Three strictly correlated electrons in a nanocrystal of 15 cubes

In continuous space, the density ρ is constant on unit cubes, listed with their lowest corners: A (2,2,0) 0.6, B (2,2,1) 0.3, C (0,0,2) 0.2, D (1,0,2) 0.2, E (0,1,2) 0.1, F (1,1,2) 0.2, G (2,1,2) 0.2, H (3,1,2) 0.2, J (0,2,2) 0.1, K (1,2,2) 0.1, L (2,2,2) 0.2, M (3,2,2) 0.2, P (2,3,2) 0.2, Q (2,1,3) 0.1, R (2,2,3) 0.1. Pairs at distance d repel with w = 1/d. V is the least mean repulsion of any plan, a joint distribution of the 3 positions with density ρ.

Bounds on V are rounded outwards (lower ones down, upper ones up). Gaps come from the printed numbers.

With ∫rρ = (6.6, 6.1, 6.2) and ∫r²ρ = 47.00, the mean d² of a pair is at most (47.00 − 119.21/3) ≈ 7.26, which would need a fixed centre of mass. As w is falling and convex in d², V ≥ 1.113.

A plan on cell centres becomes a continuous one, with the same distances, when all particles slide together across their cells. This one gives V ≤ 1.288:
probability | cells | d² | repulsion, rounded
0.2 | ADL | 9, 4, 5 | 0.3333 + 0.5000 + 0.4472 = 1.2805
0.2 | AFM | 6, 5, 5 | 0.4082 + 0.4472 + 0.4472 = 1.3026
0.1 | AGP | 5, 5, 4 | 0.4472 + 0.4472 + 0.5000 = 1.3944
0.1 | AHK | 6, 5, 5 | 0.4082 + 0.4472 + 0.4472 = 1.3026
0.1 | BCR | 9, 4, 9 | 0.3333 + 0.5000 + 0.3333 = 1.1666
0.1 | BEH | 6, 3, 9 | 0.4082 + 0.5774 + 0.3333 = 1.3189
0.1 | BJQ | 5, 5, 6 | 0.4472 + 0.4472 + 0.4082 = 1.3026
0.1 | CGP | 5, 13, 4 | 0.4472 + 0.2774 + 0.5000 = 1.2246

For a lower bound, take any plan and round each coordinate up or down at random, independently and without bias, to a mesh of spacing h. That adds a variance of h²/6 on average, so if w″ ≤ κ the repulsion rises by at most κh²/6 for each pair and axis, or 3κh²/2 in all. Lowering 1/d to (3c² − d²)/(2c³) for d < c makes κ = 2/c³. Whatever the plan, each cell's weight goes equally to its corners, giving node occupations m. So for any potential u on the nodes, the rounded plan costs at least the mesh bound, Σmu + min(repulsion − Σu), minimized over all their configurations. For h = 1 and c = 2.7, with an optimal u rounded:
y = 2, z = 0, x = 2, 3: m = 0.075, 0.075; u = 0.199, 0.173
y = 3, z = 0, x = 2, 3: m = 0.075, 0.075; u = 0.168, 0.136
y = 2, z = 1, x = 2, 3: m = 0.1125, 0.1125; u = 0.379, 0.342
y = 3, z = 1, x = 2, 3: m = 0.1125, 0.1125; u = 0.319, 0.291
y = 0, z = 2, x = 0, 1, 2: m = 0.025, 0.05, 0.025; u = 0.02, 0.13, 0.19
y = 1, z = 2, x = 0, 1, 2, 3, 4: m = 0.0375, 0.0875, 0.075, 0.05, 0.025; u = 0.118, 0.282, 0.377, 0.336, 0.192
y = 2, z = 2, x = 0, 1, 2, 3, 4: m = 0.025, 0.0625, 0.125, 0.1375, 0.05; u = 0.15, 0.353, 0.474, 0.412, 0.256
y = 3, z = 2, x = 0, 1, 2, 3, 4: m = 0.0125, 0.025, 0.1, 0.1125, 0.025; u = 0.126, 0.294, 0.393, 0.359, 0.208
y = 4, z = 2, x = 2, 3: m = 0.025, 0.025; u = 0.215, 0.19
y = 0, z = 3, x = 0, 1, 2: m = 0.025, 0.05, 0.025; u = 0, 0.1, 0.16
y = 1, z = 3, x = 0, 1, 2, 3, 4: m = 0.0375, 0.0875, 0.0875, 0.0625, 0.025; u = 0.093, 0.229, 0.319, 0.282, 0.159
y = 2, z = 3, x = 0, 1, 2, 3, 4: m = 0.025, 0.0625, 0.1125, 0.125, 0.05; u = 0.127, 0.293, 0.391, 0.355, 0.201
y = 3, z = 3, x = 0, 1, 2, 3, 4: m = 0.0125, 0.025, 0.075, 0.0875, 0.025; u = 0.1, 0.242, 0.332, 0.295, 0.172
y = 4, z = 3, x = 2, 3: m = 0.025, 0.025; u = 0.175, 0.146
y = 1, z = 4, x = 2, 3: m = 0.0125, 0.0125; u = 0.157, 0.134
y = 2, z = 4, x = 2, 3: m = 0.025, 0.025; u = 0.225, 0.177
y = 3, z = 4, x = 2, 3: m = 0.0125, 0.0125; u = 0.172, 0.148
Rounded down, Σmu is 0.8395 and the minimum is 0.2328, with particles at (3, 2, 0), (1, 1, 2) and (3, 3, 3).

Finer meshes, with upper bounds from sliding plans across cells of side h (the best of which stands for V in gap/V), give
h | nodes | c | mesh bound | 3κh²/2, rounded up | V ≥ | V ≤ | gap/V | time
1 | 54 | 2.7 | 1.072 | 0.153 | 0.919 | 1.288 | 30% | 0.07 s
1/2 | 249 | 2.4 | 1.148 | 0.055 | 1.093 | 1.226 | 11% | 2 s
None of these lower bounds beats the first one, from the moments.

Averages over the finest plan (uncertified):
one electron in | the others' centre | nearest neighbour
A, around (2.5, 2.5, 0.5) | (2.2, 1.9, 2.6) | 2.2
B, around (2.5, 2.5, 1.5) | (1.8, 1.6, 2.8) | 2.0
C, around (0.5, 0.5, 2.5) | (2.7, 2.4, 2.0) | 2.7
D, around (1.5, 0.5, 2.5) | (2.5, 2.5, 1.8) | 2.5
E, around (0.5, 1.5, 2.5) | (2.8, 2.2, 2.1) | 2.6
F, around (1.5, 1.5, 2.5) | (2.9, 2.5, 1.6) | 2.2
G, around (2.5, 1.5, 2.5) | (2.0, 2.6, 1.8) | 2.1
H, around (3.5, 1.5, 2.5) | (1.7, 2.3, 1.9) | 2.1
J, around (0.5, 2.5, 2.5) | (2.7, 2.0, 2.2) | 2.5
K, around (1.5, 2.5, 2.5) | (2.9, 1.9, 1.7) | 2.2
L, around (2.5, 2.5, 2.5) | (1.9, 1.5, 1.6) | 2.1
M, around (3.5, 2.5, 2.5) | (1.8, 1.9, 1.7) | 2.1
P, around (2.5, 3.5, 2.5) | (2.2, 1.7, 1.8) | 2.2
Q, around (2.5, 1.5, 3.5) | (1.9, 2.4, 1.8) | 2.2
R, around (2.5, 2.5, 3.5) | (1.9, 1.6, 1.8) | 2.2